The first gap of a non-separable two-dimensional optical lattice, without searching the zone

An atom in the infinite continuum has H = −(∂x² + 2∂y²) + V, of period 2π in each coordinate, with

V = −C₁ − C₂ − 0.2 C₃ + 0.2 C₄
C₁ = cos x
C₂ = cos y
C₃ = cos 2y
C₄ = cos x cos 2y

All quantities are dimensionless, and Eₙ(k) is the nth Bloch level. Bound Δ = min E₂(k) − max E₁(k).

Bounds are rounded outwards (lower ones down, upper ones up). Percentages and bounds on Δ come from the printed numbers.

First compare with separable potentials. For factors in [−1, 1], a product falls short of 1 by at most the sum of their shortfalls, and is at most the mean of their squares. Both bounds are exact at the origin:

−1 + cos x + cos 2y ≤ C₄ ≤ 1/2 + (1/4) cos 2x + (1/4) cos 4y
V ≥ V₋ = −0.2 − 0.8 cos x − cos y
V ≤ V₊ = 0.1 − cos x + 0.05 cos 2x − cos y − 0.2 cos 2y + 0.05 cos 4y

Their bands are sums of one-dimensional bands, whose edges are periodic or antiperiodic levels. Leaving out the constants:

axis | V₋: band 1 starts above | V₋: band 2 starts above | V₊: band 1 ends below
x | −0.262 | 0.554 | −0.337
y | −0.228 | 0.929 | −0.080

So E₁ ≤ 0.1 − 0.337 − 0.08 = −0.317 and, exciting along x, E₂ ≥ −0.2 + 0.554 − 0.228 = 0.126. That proves Δ ≥ 0.443.

Next put walls at x, y = ±π. Every Bloch state is allowed by free (Neumann) walls, and every state within hard (Dirichlet) walls obeys any Bloch condition. So at all k, E₂ is at least the second free level N₂, and E₁ at most the first hard level D₁. The box's states separate by parity. Term by term V ≥ −(1×1 + 1×1 + 0.2×1 + 0.2×1) = −2.4, and subdividing the cell proves V ≥ v = −2.01.

The factor cosⁿ(x/2) vanishes on the walls, and has ⟨−∂x²⟩ = n²/(8n − 4) and ⟨cos hx⟩ = n!²/[(n − h)!(n + h)!]. The product with n = 2 and 2 has kinetic energy 1/3 + 2/3, and ⟨C₁⟩ = 2/3, ⟨C₂⟩ = 2/3, ⟨C₃⟩ = 1/6 and ⟨C₄⟩ = 1/9. So D₁ ≤ −0.344, which with the bound from V₋ gives Δ ≥ 0.47.

N₂ is the least of the second all-even free level and the other parities' lowest ones. To see how one is bounded, take the lowest that is odd only in x.

function | kinetic energy t | mean square
f₁ = sin(x/2) | 0.25 | 1/2
f₂ = sin(3x/2) | 2.25 | 1/2
f₃ = sin(x/2) cos y | 2.25 | 1/4
f₄ = sin(3x/2) cos y | 4.25 | 1/4
f₅ = sin(x/2) cos 2y | 8.25 | 1/4
f₆ = sin(3x/2) cos 2y | 10.25 | 1/4
f₇ = sin(x/2) cos 3y | 18.25 | 1/4
f₈ = sin(3x/2) cos 3y | 20.25 | 1/4

C₁f₁ = −(1/2) f₁ + (1/2) f₂
C₂f₁ = f₃
C₃f₁ = f₅
C₄f₁ = −(1/2) f₅ + (1/2) f₆
Vf₁ = 0.5 f₁ − 0.5 f₂ − f₃ − 0.3 f₅ + 0.1 f₆
C₁f₃ = −(1/2) f₃ + (1/2) f₄
C₂f₃ = (1/2) f₁ + (1/2) f₅
C₃f₃ = (1/2) f₃ + (1/2) f₇
C₄f₃ = −(1/4) f₃ + (1/4) f₄ − (1/4) f₇ + (1/4) f₈
Vf₃ = −0.5 f₁ + 0.35 f₃ − 0.45 f₄ − 0.5 f₅ − 0.15 f₇ + 0.05 f₈

Orthogonal to f₁ and f₃, H ≥ t + v ≥ 2.25 − 2.01 = 0.24. So E = −0.14 is a lower bound if the Schur complement of H − E on f₁ and f₃ is nonnegative. Each other function lowers that by at most the product of its couplings over t + v − E, which leaves 1/2 × [[a, b], [b, c]], with
a = 0.89 − 0.25/0.38 − 0.045/6.38 − 0.005/8.38 ≥ 0.224
c = 1.37 − 0.10125/2.38 − 0.125/6.38 − 0.01125/16.38 − 0.00125/18.38 ≥ 1.307
|b| = |−0.5 − 0.075/6.38| ≤ 0.512
As a > 0 and ac ≥ b², this level is at least −0.14. That is no better than the 0.126 from V₋.

In large bases of sines and cosines, Ritz's method and a Schur complement, with V ≥ −2.01 on the omitted functions, give:

walls | first function | its energy | lowest level | second level
free | 1 | 0 | [−0.613, −0.612] | [1.037, 1.038]
free | sin(y/2) | 1 | [0.560, 0.561] | –
free | sin(x/2) | 0.75 | [0.34578, 0.34579] | –
free | sin(x/2) sin(y/2) | 1.75 | [1.549, 1.550] | –
hard | cos(x/2) cos(y/2) | −0.25 | [−0.41089, −0.41088] | –

So N₂ ≥ 0.34578, from the sin(x/2) level, D₁ ≤ −0.41088, and Δ ≥ 0.75666. Conversely, E₂ ≤ 0.34579 at k = (1/2, 0) and E₁ ≥ −0.41089 at (1/2, 1/2), so Δ ≤ 0.75668. Reflected in the walls, a box's states are Bloch states, and here the walls lose nothing within the precision. Smaller bases, with at least one function for each level, fall short of that upper bound on Δ as follows.

kinetic energy up to | free functions | N₂ ≥ | D₁ ≤ | Δ ≥ | relative shortfall | time
1 | 5 | −0.80 | −0.24 | −0.56 | 174% | 22 ms
2.5 | 9 | 0.30 | −0.24 | 0.54 | 29% | 32 ms
5 | 16 | 0.339 | −0.406 | 0.745 | 1.5% | 36 ms
10 | 28 | 0.34570 | −0.41009 | 0.75579 | 0.12% | 0.1 s
20 | 51 | 0.34578 | −0.41087 | 0.75665 | 0.0040% | 0.1 s

Moving one pair of walls to 0 and 2π gives N₂ ≥ −0.581 and D₁ ≤ 0.509 for x; N₂ ≥ −0.444 and D₁ ≤ 0.59 for y. Each of these fails to separate the bands.